A donor with mass ratio 0.25, odd in z: a lower bound from the local energy, built term by term

An electron moves at distance r from a charge 1 fixed at the origin, and at distance ρ from the z axis. Its mass is 0.25 along z and 1 across, so throughout, the z terms of ∇² and of products of gradients are divided by 0.25. E is the lowest level with angular momentum 0 about the z axis that is odd in z. In the crystal's effective atomic units
  H = −∇²/2 + V, with V = −1/r.
A large variational calculation gives E ≈ −0.0502445 (computed), and the continuum for this symmetry starts at 0. The task is to prove a lower bound without a basis set.

The configurations are 0 ≤ ρ ≤ r. The lowest state is unique and has no nodes beyond those that its symmetry forces, so it is χ times a function of r and ρ, where χ = z. As ∇²χ = 0, ∇²(χf) = χΔf, where Δf = ∇²f + 2∇χ·∇f/χ. Then
  |∇r|² = 4 − 3ρ²/r², |∇ρ|² = 1, ∇r·∇ρ = ρ/r, Δr = 10/r + 3ρ²/r³, Δρ = 1/ρ.

The local energy of φ = χ exp(−S) is
  W = Hφ/φ = V + ΔS/2 − |∇S|²/2.
For any state ψ of this form, integration by parts gives ⟨ψ|H − W|ψ⟩ = ∫|∇ψ − ψ∇φ/φ|²/2 ≥ 0, so E ≥ inf W (Barta's inequality). Here S must be finite inside the region. It may have cusps, but no kink across a surface, which would add a delta function to W. W is concave in the coefficients of S, so optimizing them is a convex problem with one constraint for each configuration, and only a few constraints are active. Adding a multiple of f to S changes W at the rate Δf/2 − ∇S·∇f. It can raise the best bound by at most its coefficient times the sum of these rates, weighted by the active constraints' Lagrange multipliers. Limits are for ε → 0⁺. Where W diverges, the constraint is that its leading coefficient is not negative, and the rates are those of that coefficient. The rates use the printed coefficients. Multipliers and optimized values are only computed. The multipliers add up to 1, apart from those where W diverges, and negligible ones are left out. “Proved” means that W ≥ the bound, with its denominators cleared, was verified rigorously for all configurations by Bernstein subdivision. Proved bounds are rounded down, and the gaps and their percentages come from the bounds and E as printed.

Start with S = αr, for which
  W = (5α − 1)/r + 3αρ²/(2r³) − 2α² + 3α²ρ²/(2r²).
With α = 0.2, E ≥ −0.08 is proved, which leaves a gap of 0.030 to the computed E.
At the optimum, the active constraints are:
  (1) r = 10, ρ = 0 (along the axis): W = −2α² + α/2 − 1/10, multiplier 1
  (2) r = ε, ρ = 0 (at the origin, along the axis): εW → 5α − 1, multiplier 0.06
Constraint (1) lies on ρ = 0, where
  W = (5α − 1)/r − 2α².

Each new term comes from a scan of simple ones, with constants sized from the variational wave function. Every candidate in turn is added, with all the coefficients roughly optimized, and one is picked by how much of the gap it closes, with a penalty for a long Δf. The other candidates shown are sampled afterwards, favouring those that gain, but leaving out any that beat it or nearly tie. Pairs of the candidates shown are tried too, though some may be skipped. A pair is kept only if it looks clearly better than those tried that include the term picked and have no tiny coefficient. The search also tries dropping a term that it added earlier, or changing any constant in it. These tries are reported only when they are adopted.

Round 1. About 50 candidates are tried for a term βf, including these:
  f = ρ⁴/(r³(5 + r)), Δf = 16ρ²/(r³(5 + r)) − 6ρ⁴/(r⁵(5 + r)) − 45ρ⁶/(r⁷(5 + r)) + 6ρ⁴/(r⁴(5 + r)²) − 21ρ⁶/(r⁶(5 + r)²) + 8ρ⁴/(r³(5 + r)³) − 6ρ⁶/(r⁵(5 + r)³).
  f = ρ²/r, Δf = 4/r − 6ρ²/r³ − 9ρ⁴/r⁵.
  f = ρ, Δf = 1/ρ. It makes εW → β/2 at r = 10 + ε, ρ = ε, so β ≥ 0.
  f = r², Δf = 28. It makes ε²W → −8β² at r = 1/ε, ρ = 0, so β = 0.
With all the coefficients optimized again:
  f | rates at (1), (2) | weighted sum | best β | bound
  ρ⁴/(r³(5 + r)) | 0, 0 | 0 | no gain (meaning under about 1% of what is left to gain)
  ρ²/r | 0.2, 2 | 0.32 | 0.037 | −0.0686
  ρ | +∞, +∞ | +∞ | 0.10 | −0.0629
Keep ρ, so that S = αr + βρ.
With β = 0.1 and α = 0.168, E ≥ −0.0632 is proved, which leaves a gap of 0.013.
At the optimum, the active constraints are:
  (1) r = 1.25/ε, ρ = 0.25/ε (far away, at 12° to the axis): W → −97α²/50 − αβ/5 − β²/2, multiplier 1
  (2) r = 1.9ε, ρ = 0.9ε (at the origin, at 28° to the axis): εW → 19265α/6859 + 5β/9 − 10/19, multiplier 0.24

Round 2. About 50 candidates are tried for a term γf, including these:
  f = ρ³/r, Δf = 9ρ/r − 8ρ³/r³ − 9ρ⁵/r⁵. It makes ε²W → −2γ² at r = 1/ε, ρ = 1/ε, so γ = 0.
  f = r²ρ²/(500 + r²), Δf = 4r²/(500 + r²) + 36ρ²/(500 + r²) − 68r²ρ²/(500 + r²)² + 24ρ⁴/(500 + r²)² + 32r⁴ρ²/(500 + r²)³ − 24r²ρ⁴/(500 + r²)³. It makes ε²W → −2γ² at r = 1/ε, ρ = 1/ε, so γ = 0.
  f = ρ²/r.
  f = ln(20 + ρ), Δf = 1/(ρ(20 + ρ)) − 1/(20 + ρ)².
  f = ρ⁴/(30 + r)², Δf = 16ρ²/(30 + r)² − 36ρ⁴/(r(30 + r)³) − 6ρ⁶/(r³(30 + r)³) − 18ρ⁶/(r²(30 + r)⁴) + 24ρ⁴/(30 + r)⁴. It makes ε²W → −2γ² at r = 1/ε, ρ = 1/ε, so γ = 0.
  f = ρ⁴/r³, Δf = 16ρ²/r³ − 6ρ⁴/r⁵ − 45ρ⁶/r⁷.
With all the coefficients optimized again:
  f | rates at (1), (2) | weighted sum | best γ | bound
  ρ²/r | −0.027, 0.58 | 0.11 | 0.024 | −0.0605
  ln(20 + ρ) | 0, 0.028 | 0.0067 | 0.43 | −0.0612
  ρ⁴/r³ | −0.0011, 0.73 | 0.17 | 0.0074 | −0.0616
Keep ρ²/r, so that S = αr + βρ + γρ²/r.
With γ = 0.024, β = 0.07 and α = 0.169, E ≥ −0.0608 is proved, which leaves a gap of 0.011.
At the optimum, the active constraints are:
  (1) r = 1.2/ε, ρ = 0.2/ε (far away, at 10° to the axis): W → −47α²/24 − αβ/6 + 23αγ/432 − β²/2 − 71βγ/216 − 1727γ²/31104, multiplier 1
  (2) r = 1.87ε, ρ = ε (at the origin, at 32° to the axis): the coefficient of 1/ε in W, multiplier 0.2
  (3) r = ε, ρ = ε (at the origin, perpendicular to the axis): εW → 6.5α + 0.5β − 5.5γ − 1, multiplier 0.012

Round 3. About 50 candidates are tried for a term δf, including these:
  f = ρ⁶/r⁵, Δf = 36ρ⁴/r⁵ + 10ρ⁶/r⁷ − 105ρ⁸/r⁹.
  f = r²/(5 + r), Δf = 28/(5 + r) − 26r/(5 + r)² + 9ρ²/(r(5 + r)²) + 8r²/(5 + r)³ − 6ρ²/(5 + r)³.
  f = ρ⁴/(r³(10 + r)), Δf = 16ρ²/(r³(10 + r)) − 6ρ⁴/(r⁵(10 + r)) − 45ρ⁶/(r⁷(10 + r)) + 6ρ⁴/(r⁴(10 + r)²) − 21ρ⁶/(r⁶(10 + r)²) + 8ρ⁴/(r³(10 + r)³) − 6ρ⁶/(r⁵(10 + r)³).
  f = rρ²/(500 + r²), Δf = 4r/(500 + r²) + 14ρ²/(r(500 + r²)) + 3ρ⁴/(r³(500 + r²)) − 52rρ²/(500 + r²)² + 12ρ⁴/(r(500 + r²)²) + 32r³ρ²/(500 + r²)³ − 24rρ⁴/(500 + r²)³.
  f = ln(5 + r), Δf = 10/(r(5 + r)) + 3ρ²/(r³(5 + r)) − 4/(5 + r)² + 3ρ²/(r²(5 + r)²).
  f = ρ⁴/(r³(5 + r)).
With all the coefficients optimized again:
  f | rates at (1), (2), (3) | weighted sum | best δ | bound
  ρ⁶/r⁵ | −0.0000098, 0.66, −30 | −0.23 | no gain
  r²/(5 + r) | −0.67, 0, 0 | −0.67 | −0.043 | −0.0560
  ρ⁴/(r³(10 + r)) | 0, 0.0811, −1.75 | −0.0048 | no gain
  rρ²/(500 + r²) | −0.017, 0, 0 | −0.017 | −0.071 | −0.0595
  ln(5 + r) | 0, 0.58, 1.3 | 0.13 | 0.16 | −0.0563
  ρ⁴/(r³(5 + r)) | 0, 0.16, −3.5 | −0.01 | no gain
Keep r²/(5 + r), so that S = αr + βρ + γρ²/r + δr²/(5 + r).
With δ = −0.04, γ = 0.043, β = 0.057 and α = 0.2034, E ≥ −0.0561 is proved, which leaves a gap of 0.0059.
At the optimum, the active constraints are:
  (1) r = 8.7, ρ = 3 (at 20° to the axis): multiplier 0.8
  (2) r = 1.2/ε, ρ = 0.2/ε (far away, at 10° to the axis): multiplier 0.12
  (3) r = 4, ρ = 4 (perpendicular to the axis): multiplier 0.08
Constraint (3) lies on r = ρ, where
  W = (13α + β − 11γ − 2)/(2ρ) + 14δ/(5 + ρ) − 17δρ/(2(5 + ρ)²) + δρ²/(5 + ρ)³ − (α + β + γ + 2δρ/(5 + ρ) − δρ²/(5 + ρ)²)²/2.

Round 4. About 50 candidates are tried for a term ηf, including these:
  f = ρ⁴/(10 + r)³, Δf = 16ρ²/(10 + r)³ − 54ρ⁴/(r(10 + r)⁴) − 9ρ⁶/(r³(10 + r)⁴) − 36ρ⁶/(r²(10 + r)⁵) + 48ρ⁴/(10 + r)⁵.
  f = ρ²/(500 + r²), Δf = 4/(500 + r²) − 36ρ²/(500 + r²)² + 32r²ρ²/(500 + r²)³ − 24ρ⁴/(500 + r²)³.
  f = ρ⁴/r³.
  f = ρ⁶/r⁵.
  f = ln(30 + r), Δf = 10/(r(30 + r)) + 3ρ²/(r³(30 + r)) − 4/(30 + r)² + 3ρ²/(r²(30 + r)²).
  f = ρ²/(30 + r)², Δf = 4/(30 + r)² − 28ρ²/(r(30 + r)³) − 6ρ⁴/(r³(30 + r)³) − 18ρ⁴/(r²(30 + r)⁴) + 24ρ²/(30 + r)⁴.
With all the coefficients optimized again:
  f | rates at (1), (2), (3) | weighted sum | best η | bound
  ρ⁴/(10 + r)³ | 0.0086, −0.00032, −0.023 | 0.0050 | 0.045 | −0.0558
  ρ²/(500 + r²) | 0.0018, 0, −0.0013 | 0.0013 | 1.2 | −0.0544
  ρ⁴/r³ | 0.10, −0.00032, −4.7 | −0.30 | −0.015 | −0.0535
  ρ⁶/r⁵ | 0.030, −0.0000065, −7.7 | −0.59 | −0.0072 | −0.0541
  ln(30 + r) | −0.0020, 0, 0.039 | 0.0015 | no gain
  ρ²/(30 + r)² | 0.00074, 0, −0.0016 | 0.00046 | 4.1 | −0.0545
Keep ρ⁴/r³, so that S = αr + βρ + γρ²/r + δr²/(5 + r) + ηρ⁴/r³.
With η = −0.015, δ = −0.07, γ = 0.083, β = 0.02 and α = 0.233, E ≥ −0.0536 is proved, which leaves a gap of 0.0034.
At the optimum, the active constraints are:
  (1) r = 9.5, ρ = 2.7 (at 17° to the axis): multiplier 0.54
  (2) r = 5.8, ρ = 4.4 (at 49° to the axis): multiplier 0.29
  (3) r = 1.07/ε, ρ = 0.07/ε (far away, at 4° to the axis): multiplier 0.17

Round 5. About 45 candidates are tried for a term ζf, including these:
  f = ρ⁴/(10 + r)³.
  f = rρ²/(200 + r²), Δf = 4r/(200 + r²) + 14ρ²/(r(200 + r²)) + 3ρ⁴/(r³(200 + r²)) − 52rρ²/(200 + r²)² + 12ρ⁴/(r(200 + r²)²) + 32r³ρ²/(200 + r²)³ − 24rρ⁴/(200 + r²)³.
  f = r²/(500 + r²), Δf = 2000(3500 − r² + 6ρ²)/(500 + r²)³.
  f = r². It makes ε²W → −8ζ² at r = 1/ε + 10, ρ = 10, so ζ = 0.
  f = ρ²/(500 + r²).
With all the coefficients optimized again:
  f | rates at (1), (2), (3) | weighted sum | best ζ | bound
  ρ⁴/(10 + r)³ | 0.0067, 0.0015, −0.000011 | 0.0041 | 0.048 | −0.0533
  rρ²/(200 + r²) | 0.041, 0.043, −0.0026 | 0.034 | 0.045 | −0.0522
  r²/(500 + r²) | −0.00061, 0.015, 0 | 0.0040 | 0.057 | −0.0534
  ρ²/(500 + r²) | 0.0023, −0.00090, 0 | 0.00098 | 1.6 | −0.0523
Keep rρ²/(200 + r²), so that S = αr + βρ + γρ²/r + δr²/(5 + r) + ηρ⁴/r³ + ζrρ²/(200 + r²).
With ζ = 0.045, η = −0.016, δ = −0.07, γ = 0.086, β = 0.0098 and α = 0.2311, E ≥ −0.05222 is proved, which leaves a gap of 0.0020.

In all, S = 0.2311r + 0.0098ρ + 0.086ρ²/r − 0.07r²/(5 + r) − 0.016ρ⁴/r³ + 0.045rρ²/(200 + r²)
gives E ≥ −0.05222. The gap is 6.6% of the first one, and 3.9% of the binding energy. Optimized, all the terms give −0.05215, and leaving out one that was added earlier would give:
  without ρ: −0.0528
  without ρ²/r: −0.0590
  without r²/(5 + r): −0.0597
  without ρ⁴/r³: −0.0548